Entropy of the five-colouring problem on a three-dimensional net with coordination 2, 4, 5 and 7

The infinite net has sites A, B, C and D in each cell (x,y,z). The bonds are A–B, A–B(0,1,0), A–C, A–C(0,0,−1), B–B(1,0,0), B–C, B–D, B–D(0,0,−1), C–C(1,0,0) and their translates, where a bare letter means cell 0. Each site has one of the colours a, b, c, d, e, and δᵢⱼ is 1 for equal colours and 0 otherwise. The Boltzmann weight has a factor (1 − δᵢⱼ) for each bond. Z sums these weights on a box of N sites with free boundaries. Bound p = lim (ln Z)/N, the entropy per site.

Bounds are rounded outwards (lower ones down, upper ones up), and the gaps between them come from the printed numbers.

Label sublattices by x mod 2, and give the states a, b, c, d, e independent probabilities (0, 1/2, 1/2, 0, 0) on A₀; (0, 0, 1/2, 0, 1/2) on A₁; (1, 0, 0, 0, 0) on B₀; (0, 0, 0, 1, 0) on B₁; (0, 0, 0, 1/2, 1/2) on C₀; (1/2, 1/2, 0, 0, 0) on C₁; (0, 1/4, 1/4, 1/4, 1/4) on D₀; (1/4, 1/4, 1/4, 0, 1/4) on D₁, which breaks no exclusion. No state has an entropy above p, so p ≥ 0.6931.

Order the sites by z, then y, then x, then letter, and write the weight as a product of one factor W per site, which depends on that site and on a few earlier ones, its shield. Summing over the last site turns its W into a number R(shield), and so on backwards, so each site multiplies Z by between min R and max R. Moving a positive factor from some sites in one W to their translates in another leaves p unchanged, and can make R more even. Each site is numbered 0, and its shield 1, 2, … is the first k of its list, but always includes those before the semicolon, with which it interacts.
A: C(0,0,−1); C(−1,0,0), A(0,−1,0), B(−1,0,0), D(0,0,−1), D(0,1,−1), A(1,−1,0), D(1,0,−1)
B: A, B(−1,0,0), A(0,−1,0), D(0,0,−1); A(1,−1,0), D(1,0,−1), C(−1,0,0), C(1,0,−1)
C: B, A, C(−1,0,0); A(1,−1,0), D(1,0,−1), C(1,0,−1), A(2,−1,0), D(2,0,−1)
D: B; C, D(−1,0,0), C(0,−1,0), C(−1,0,0), D(0,−1,0), D(−2,0,0), C(1,−1,0)
Shield states are listed up to permuting the colours. States that break an exclusion within the shield cannot occur, and are left out.

With nothing moved, only the sites that interact with site 0 matter.
A: W = (1 − δ₀₁), and R = 4 always.
B: W = (1 − δ₀₁)(1 − δ₀₂)(1 − δ₀₃)(1 − δ₀₄), so R(aaaa) = 4, R(aabc) = R(abac) = R(abbc) = R(abca) = R(abcb) = R(abcc) = 2, R(abcd) = 1, and otherwise R = 3.
C: With the exclusion already obeyed on 1–2, W = (1 − δ₀₁)(1 − δ₀₂)(1 − δ₀₃), so R(aba) = R(abb) = 3, R(abc) = 2.
D: W = (1 − δ₀₁), and R = 4 always.
Hence 4 × 1 × 2 × 4 ≤ e^(4p) ≤ 4 × 4 × 3 × 4, and 0.866 ≤ p ≤ 1.315.

At k = 3, move factors from 1,3 of B to 0,3 of A.
A: W = (1 − δ₀₁) · (4/3)^δ₀₃, so R(aaa) = R(aba) = 4, R(aab) = R(abb) = R(abc) = 4/3 + 3 = 13/3.
B: W = (1 − δ₀₁)(1 − δ₀₂)(1 − δ₀₃)(1 − δ₀₄) · (3/4)^δ₁₃, so R(aaab) = R(abaa) = R(abab) = 3×3/4 = 9/4, R(aabc) = R(abbc) = R(abca) = R(abcb) = R(abcc) = 2, R(abac) = 2×3/4 = 3/2, R(abcd) = 1, and otherwise R = 3.
C: With the exclusion already obeyed on 1–2, W = (1 − δ₀₁)(1 − δ₀₂)(1 − δ₀₃), so R(aba) = R(abb) = 3, R(abc) = 2.
D: With the exclusion already obeyed on 1–2, W = (1 − δ₀₁), and R = 4 always.
Hence 4 × 1 × 2 × 4 ≤ e^(4p) ≤ 13/3 × 3 × 3 × 4, and 0.866 ≤ p ≤ 1.263.

Next, arbitrary moved factors are optimized for each side separately, the lower one by a local search. The upper bound is then the Markov entropy decomposition, which replaces the entropy per site by that of a site given its shield. Gaps are relative to Δ ≈ 1.08, the midpoint of the best bounds.
k | shield states | p ≥ | p ≤ | gap/Δ | time
1 | 20 | 0.866 | 1.315 | 42% | 0.09 s
2 | 21 | 0.866 | 1.315 | 42% | 0.09 s
3 | 26 | 0.866 | 1.263 | 37% | 0.1 s
4 | 45 | 0.935 | 1.263 | 30% | 0.1 s
5 | 153 | 0.973 | 1.219 | 23% | 0.09 s
6 | 615 | 0.994 | 1.190 | 18% | 0.2 s
7 | 2,462 | 1.018 | 1.143 | 12% | 0.7 s
8 | 10,804 | 1.024 | 1.134 | 10% | 12 s

The Bethe approximation, 1.1074, is not excluded by the bounds. At k = 5, the upper bound is 1.315 with nothing moved, no better with one-site factors, 1.238 with pairs and 1.219 with triples, as with all factors.